14 s and d bosons between the U(5), O(6) and SU(3) limits: the lowest L = 6 level

In the interacting boson model of a nucleus, 14 bosons occupy one s and five d states. With n_d the number of d bosons, d̃_m = (−1)^m d_(−m) and T_k = [d† × d̃] coupled to rank k,
H = 50 n_d − Q·Q, Q = d†s + s†d̃ − 0.8 (√7/2) T₂,
in units of the quadrupole strength. Bound E, the lowest energy with angular momentum L = 6.

After allowing for any numerical error, bounds are rounded outwards (lower ones down, upper ones up), and gaps come from the printed numbers. In the pair matrices, diagonal elements are rounded down, and the others away from zero.

Q = 0.2 Q′ + 0.8 Q″ mixes generators of O(6) and SU(3), so Q·Q = 0.2 Q′·Q′ + 0.8 Q″·Q″ − 0.28 T₂·T₂. In the labels σ of O(6) and τ of O(5), Q′·Q′ = σ(σ + 4) − τ(τ + 3), while Q″·Q″ = C/2 − 3L(L + 1)/8 with the SU(3) Casimir C = λ² + μ² + λμ + 3λ + 3μ, and T₂·T₂ = [4n_d(n_d + 5) − 4τ(τ + 3) + L(L + 1)]/14. So at L = 6, H = f − 0.2 σ(σ + 4) − 0.4 C, with f = 50.4 n_d + 0.08 n_d² + 0.12 τ(τ + 3) + 13.44, and E is at least the sum of the parts' minima. This L allows τ = 3, 4, 5, 6, 7, … with n_d = τ, τ + 2, …, and f is least at n_d = 3, τ = 3. With σ ≤ 14 and C ≤ 28·31 (at λ = 28, μ = 0), E ≥ 167.52 − 50.4 − 347.2 ≥ −230.08. The first two parts both conserve τ, and together are tridiagonal in n_d, since σ(σ + 4) = 14·18 − P†P with P = d̃·d̃ − s². At τ = 3 the diagonal is (139.12, 238, 340.72, 447.28, 557.68, 671.92) and the off-diagonal −0.2·(√2420, √3744, √3780, √2720, √1140), with no eigenvalue below 138.14. Next, τ = 4 has none below 186.35, τ = 5 none below 235.40 and τ = 6 none below 285.27, nor do the remaining τ. So E ≥ 138.14 − 347.2 ≥ −209.06.

H is also a sum over 91 pairs, once one-body terms are shared among 13 partners. On the pair states (s², d²) of spin 0, (sd, d²) of spin 2 and d² of spin 4, the pair Hamiltonian, rounded so that its lowest eigenvalues can only fall, is [−0.7693, −4.4722; −4.4722, 5.1261], [1.2984, 2.9934; 2.9934, 7.8461] and 6.7261, with lowest eigenvalues ≥ −3.1779, 0.1362 and 6.7261. So E ≥ 91·(−3.1779) ≥ −289.19. Fixing ⟨L·L⟩ = 42 gives −132.07. That optimum is no state, since its unrounded moments give ⟨|d†s − s†d̃|²⟩ ≈ −110 and ⟨T₃·T₃⟩ ≈ −8.0.

Squares of one-body operators can't be negative, so they can be subtracted from H first, as can any multiple of L·L − 42, which vanishes in this sector. The best choice, rounded, is O₁†·O₁ + 0.862 (L·L − 42), with O₁ = −0.52 d†s + 1.06 s†d̃ + 0.28 (√7/2) T₂. The pair matrices become [−0.5794, −2.0071; −2.0071, 14.6039], [−0.2966, 2.7105; 2.7105, 12.4851] and −0.8401, with lowest eigenvalues ≥ −0.8403, −0.8477 and −0.8401. So E ≥ 91·(−0.8477) ≥ −77.15. Unrounded, the bound is −76.60. Reoptimized, it falls to −108.88 without the squares of rank 2, while any other one kind can be left out to these digits.

The lowest L = 6 states of the three symmetry limits, and diagonalization (433 states), give upper bounds. The relaxations' moments are uncertified.
source | bound on E | ⟨n_d⟩ | ⟨n_d²⟩ | ⟨Q·Q⟩
U(5) vibrator | ≤ 20.73 | 3.00 | 9.00 | 129.28
O(6) γ-soft rotor | ≤ 75.79 | 6.67 | 47.76 | 257.55
SU(3) rotor | ≤ 97.08 | 9.25 | 88.58 | 365.27
diagonalization | ≤ −40.04 | 4.53 | 22.60 | 266.51
with squares (30 ms) | ≥ −76.60 | 2.53 | 17.47 | 203.18
pairs and L·L (20 ms) | ≥ −132.07 | 2.38 | 33.34 | 251.13
So −76.60 ≤ E ≤ −40.04, with the lower bound from the unrounded squares, which aren't printed. Relative to the quadrupole energy 266.51, the gaps are 71% for the separate Casimirs, 63% for the tridiagonal bound, 35% for pairs with ⟨L·L⟩ fixed and 14% with squares. Those last two fix only the mean of L·L, and mixing 3/58 of the true L = 28 level into the L = 0 one meets that at the energy (3/58)·612.08 + (55/58)·(−108.50) ≈ −71.23, which no positivity condition could exclude.

Two lower bounds and the upper bound, for even L up to 8:
L | tridiagonal | with squares | E ≤
0 | −361.99 | −112.38 | −108.50
2 | −314.44 | −107.35 | −92.60
4 | −263.46 | −95.48 | −69.60
6 | −209.06 | −76.60 | −40.04
8 | −151.25 | −50.62 | −4.58
E(2) − E(0) lies between 1.15 and 19.78, and the ratio [E(4) − E(0)]/[E(2) − E(0)] between 0.81 and 33.83.